Proving Temple's hypothesis for ¹A₁, ³B₂ and ¹B₂ in C₃¹⁶⁺ (isosceles triangle with apex angle 120°, R = 1 bohr)

Two electrons move in the continuum around fixed nuclei: C(1) and C(3) are each a distance R from C(2), at an angle of 120°, where R = 1. In atomic units Ĥ = h₁ + h₂ + 1/r₁₂, with h = −∇²/2 − 6/r_C(1) − 6/r_C(2) − 6/r_C(3). Energies omit the nuclear repulsion, 2·36/1 + 36/1.732 ≈ 92.785. The point group is C2v, with C(1) at (0, 0.87, −0.17), C(2) at (0, 0, 0.33) and C(3) at (0, −0.87, −0.17). In each of the sectors ¹A₁ (totally symmetric), ³B₂ (transforming like y) and ¹B₂, the levels are E₀ ≤ E₁ ≤ …, with each multiplet counted once. How much repulsion must a bound on E₁ keep for Temple's inequality to bound E₀?

Bounds are rounded outwards (lower ones and ρ down, upper ones up). Gaps and widths come from the printed numbers, and the gaps are rounded up.

For a normalized ψ of K symmetrized correlated Gaussians, λ = ⟨Ĥ⟩ is an upper bound and r = (Ĥ − λ)ψ is the residual. If λ < ρ ≤ E₁, then (Ĥ − E₀)(Ĥ − ρ) ≥ 0, which gives Temple's E₀ ≥ λ − ‖r‖²/(ρ − λ). Even with half its kinetic energy, h is certified to stay above −60. So with T the electrons' kinetic energy and any s > 0, Ĥ + c ≥ (T + s)/2 for c = 120 + s/2. Dividing the product by Ĥ + c discounts the residual's short wavelengths, and gives the weighted bound E₀ ≥ λ − μ(ρ + c)/(ρ − λ) for a certified μ ≥ 2⟨r|(T + s)⁻¹|r⟩. Both norms are rounded up far enough to cover the rounding of λ.

The states of h below −8.4 are counted by the eigenvalues above 1 of its Birman–Schwinger kernel. Expanding that in 1950 Sturmians, with a bound on the rest, shows that eigenvalue number 22 is at most 0.979, so there are only 21: 9×a₁ + 6×b₂ + 4×b₁ + 2×a₂. Gaussian orbitals |i⟩ approximate those, and 5×a₁ + a₂ + 3×b₂ + 2×b₁ more allow for correlation. Bounds on their residuals prove h ≥ Σ eᵢ|i⟩⟨i| − 8.4(1 − P), where P projects on all 32. These are the main ones used below, with their radius about the centre of charge, their mean inverse distance from each kind of centre (which shows where they sit) and their e:

orbital | √⟨r²⟩ | ⟨1/r_C(1)⟩ | ⟨1/r_C(2)⟩ | e
1a₁ | 0.449 | 1.08 | 5.75 | −30.149
1b₂ | 0.902 | 3.26 | 1.03 | −27.597
2a₁ | 0.893 | 3.21 | 1.29 | −27.466
3a₁ | 0.652 | 1.25 | 1.83 | −16.508
2b₂ | 0.75 | 1.32 | 1.83 | −15.961
4a₁ | 0.97 | 1.05 | 1.77 | −14.103
3b₂ | 1.0 | 1.26 | 1.02 | −12.801
4b₂ | 1.4 | 1.14 | 0.76 | −11.424
6a₁ | 1.3 | 1.06 | 0.98 | −11.282

Without repulsion a configuration has its bare energy, the sum of its e. A state with an electron outside P is only known to lie above −30.149 − 8.4 = −38.549, a ceiling on every bound from these orbitals. Bazley's projection restores part of the repulsion: by Cauchy–Schwarz, 1/r₁₂ is at least the operator that is (Q r₁₂ Q)⁻¹ on a set Q of configurations and 0 elsewhere, so that replacement lowers every level. A bound is set either by an eigenvalue of the matrix inside Q or by something left outside. Q starts from the lowest two configurations. Each later step adds the lowest one outside if that holds the bound down, and otherwise the one that gains most at that step. The first few give a certificate: with their bare energies D on a diagonal and a rounded matrix M ≥ Q r₁₂ Q, completing squares in D + M⁻¹ − x leaves as many negative ones as there are eigenvalues below x. That is done with the exact M⁻¹ and shown rounded, without terms under 0.0005, and rounding M and x can leave it a little below the table's row for the same configurations. The conclusions use each table's last row, and not these short certificates. Each table also shows how far below λ the two bounds on E₀ fall with that ρ, rounded up.

¹A₁ has 14·15/2 (a₁⊗a₁) + 9·10/2 (b₂⊗b₂) + 6·7/2 (b₁⊗b₁) + 3·4/2 (a₂⊗a₂) = 177 configurations. With K = 256 (36 s), λ = −57.36990, ‖r‖² = 9.18, s = 20, c = 130 and μ = 3.39×10⁻⁵.

added to Q | its bare energy | ρ set by | ρ | ρ − λ | Temple gap | weighted gap
nothing |  | 1a₁ 2a₁ | −57.62 | −0.25010 | no bound | no bound
(1a₁)² | −30.149 − 30.149 = −60.298 | 1a₁ 2a₁ | −57.62 | −0.25010 | no bound | no bound
1a₁ 2a₁ | −30.149 − 27.466 = −57.615 | Q's matrix | −56.36 | 1.00990 | 9.10 | 0.00248
1a₁ 4a₁ | −30.149 − 14.103 = −44.252 | Q's matrix | −56.32 | 1.04990 | 8.75 | 0.00238
1a₁ 3a₁ | −30.149 − 16.508 = −46.657 | Q's matrix | −56.28 | 1.08990 | 8.43 | 0.00230
(1b₂)² | −27.597 − 27.597 = −55.194 | Q's matrix | −56.26 | 1.10990 | 8.28 | 0.00226
1a₁ 6a₁ | −30.149 − 11.282 = −41.431 | Q's matrix | −56.25 | 1.11990 | 8.20 | 0.00224
all 177 |  | Q's matrix | −56.08 | 1.28990 | 7.12 | 0.00195

In this order it takes two configurations to lift ρ above λ. For the first three, with x = −56.318:

rows of M | rows of M⁻¹, to four decimals | diagonal of D + M⁻¹ − x
0.413  −0.170  −0.084 | 2.6810  0.4865  0.2922 | −1.2990
−0.170  0.974  −0.062 | 0.4865  1.1196  0.1262 | −0.1774
−0.084  −0.062  0.874 | 0.2922  0.1262  1.1812 | 13.2472

The quadratic form is about 13.247(v₃ + 0.022v₁ + 0.010v₂)² − 1.305(v₁ − 0.371v₂)² + 0.0007v₂². Outside Q nothing is below (1b₂)² at −55.194, so E₁ ≥ −56.318.

³B₂ has 14·9 (a₁⊗b₂) + 6·3 (b₁⊗a₂) = 144 configurations. With K = 256 (38 s), λ = −56.696189, ‖r‖² = 6.20, s = 20, c = 130 and μ = 1.31×10⁻⁵.

added to Q | its bare energy | ρ set by | ρ | ρ − λ | Temple gap | weighted gap
nothing |  | 1b₂ 2a₁ | −55.07 | 1.626189 | 3.82 | 0.000604
1a₁ 1b₂ | −30.149 − 27.597 = −57.746 | 1b₂ 2a₁ | −55.07 | 1.626189 | 3.82 | 0.000604
1b₂ 2a₁ | −27.597 − 27.466 = −55.063 | Q's matrix | −54.47 | 2.226189 | 2.79 | 0.000445
2a₁ 2b₂ | −27.466 − 15.961 = −43.427 | Q's matrix | −54.46 | 2.236189 | 2.78 | 0.000443
2a₁ 3b₂ | −27.466 − 12.801 = −40.267 | Q's matrix | −54.46 | 2.236189 | 2.78 | 0.000443
1b₂ 6a₁ | −27.597 − 11.282 = −38.879 | Q's matrix | −54.46 | 2.236189 | 2.78 | 0.000443
1b₂ 3a₁ | −27.597 − 16.508 = −44.105 | Q's matrix | −54.45 | 2.246189 | 2.77 | 0.000441

Dropping the repulsion already gives ρ > λ. For the first three, with x = −54.457:

rows of M | rows of M⁻¹, to four decimals | diagonal of D + M⁻¹ − x
1.049  −0.135  −0.114 | 0.9762  0.0858  0.1095 | −2.3128
−0.135  1.687  −0.118 | 0.0858  0.6048  0.0732 | −0.0012
−0.114  −0.118  1.109 | 0.1095  0.0732  0.9208 | 11.9508

The quadratic form is about 11.951(v₃ + 0.009v₁ + 0.006v₂)² − 2.314(v₁ − 0.037v₂)² + 0.0014v₂². Outside Q nothing is below 1a₁ 2b₂ at −46.110, so E₁ ≥ −54.457.

¹B₂ has 14·9 (a₁⊗b₂) + 6·3 (b₁⊗a₂) = 144 configurations. With K = 256 (36 s), λ = −56.618222, ‖r‖² = 6.31, s = 20, c = 130 and μ = 1.67×10⁻⁵.

added to Q | its bare energy | ρ set by | ρ | ρ − λ | Temple gap | weighted gap
nothing |  | 1b₂ 2a₁ | −55.07 | 1.548222 | 4.08 | 0.000809
1a₁ 1b₂ | −30.149 − 27.597 = −57.746 | 1b₂ 2a₁ | −55.07 | 1.548222 | 4.08 | 0.000809
1b₂ 2a₁ | −27.597 − 27.466 = −55.063 | Q's matrix | −52.40 | 4.218222 | 1.50 | 0.000308
2a₁ 2b₂ | −27.466 − 15.961 = −43.427 | Q's matrix | −52.37 | 4.248222 | 1.49 | 0.000306
1b₂ 3a₁ | −27.597 − 16.508 = −44.105 | Q's matrix | −52.34 | 4.278222 | 1.48 | 0.000304
2a₁ 4b₂ | −27.466 − 11.424 = −38.890 | Q's matrix | −52.32 | 4.298222 | 1.47 | 0.000302
1b₂ 6a₁ | −27.597 − 11.282 = −38.879 | Q's matrix | −52.30 | 4.318222 | 1.47 | 0.000301
all 144 |  | Q's matrix | −51.96 | 4.658222 | 1.36 | 0.000280

Dropping the repulsion already gives ρ > λ. For the first three, with x = −52.366:

rows of M | rows of M⁻¹, to four decimals | diagonal of D + M⁻¹ − x
0.990  −0.136  0.081 | 1.0627  0.3519  −0.0525 | −4.3173
−0.136  0.398  −0.085 | 0.3519  2.6725  0.1857 | −0.0245
0.081  −0.085  1.070 | −0.0525  0.1857  0.9533 | 9.8923

The quadratic form is about 9.892(v₃ − 0.005v₁ + 0.019v₂)² − 4.318(v₁ − 0.082v₂)² + 0.0008v₂². Outside Q nothing is below 1a₁ 2b₂ at −46.110, so E₁ ≥ −52.366.

Below, E₀ is enclosed by λ and the smallest gap. Separate Ritz calculations bound E₁ from above. The width of E₀'s enclosure is given relative to the ionization energy (the ion's ground energy, from a separate trial function, less this level's upper bound: −30.137 + 57.369 = 27.232 for ¹A₁, −30.137 + 56.696 = 26.559 for ³B₂, −30.137 + 56.618 = 26.481 for ¹B₂).

sector | leading configurations of E₀ → E₁ (uncertified) | E₀ | width | E₁ | E₁ − E₀
¹A₁ | (1a₁)² (68%) → 1a₁ 2a₁ (67%) | [−57.37185, −57.36990] | 0.0072% | [−56.08, −55.819] | [1.289, 1.553]
³B₂ | 1a₁ 1b₂ (over 99%) → 1b₂ 2a₁ (over 99%) | [−56.696630, −56.696189] | 0.0017% | [−54.45, −54.393] | [2.246, 2.304]
¹B₂ | 1a₁ 1b₂ (99%) → 1b₂ 2a₁ (98%) | [−56.618502, −56.618222] | 0.0011% | [−51.96, −51.486] | [4.658, 5.133]

The lowest triplet is ³B₂, as the same methods give ³A₁ ≥ −56.590, ³B₁ ≥ −44.435 and ³A₂ ≥ −42.378.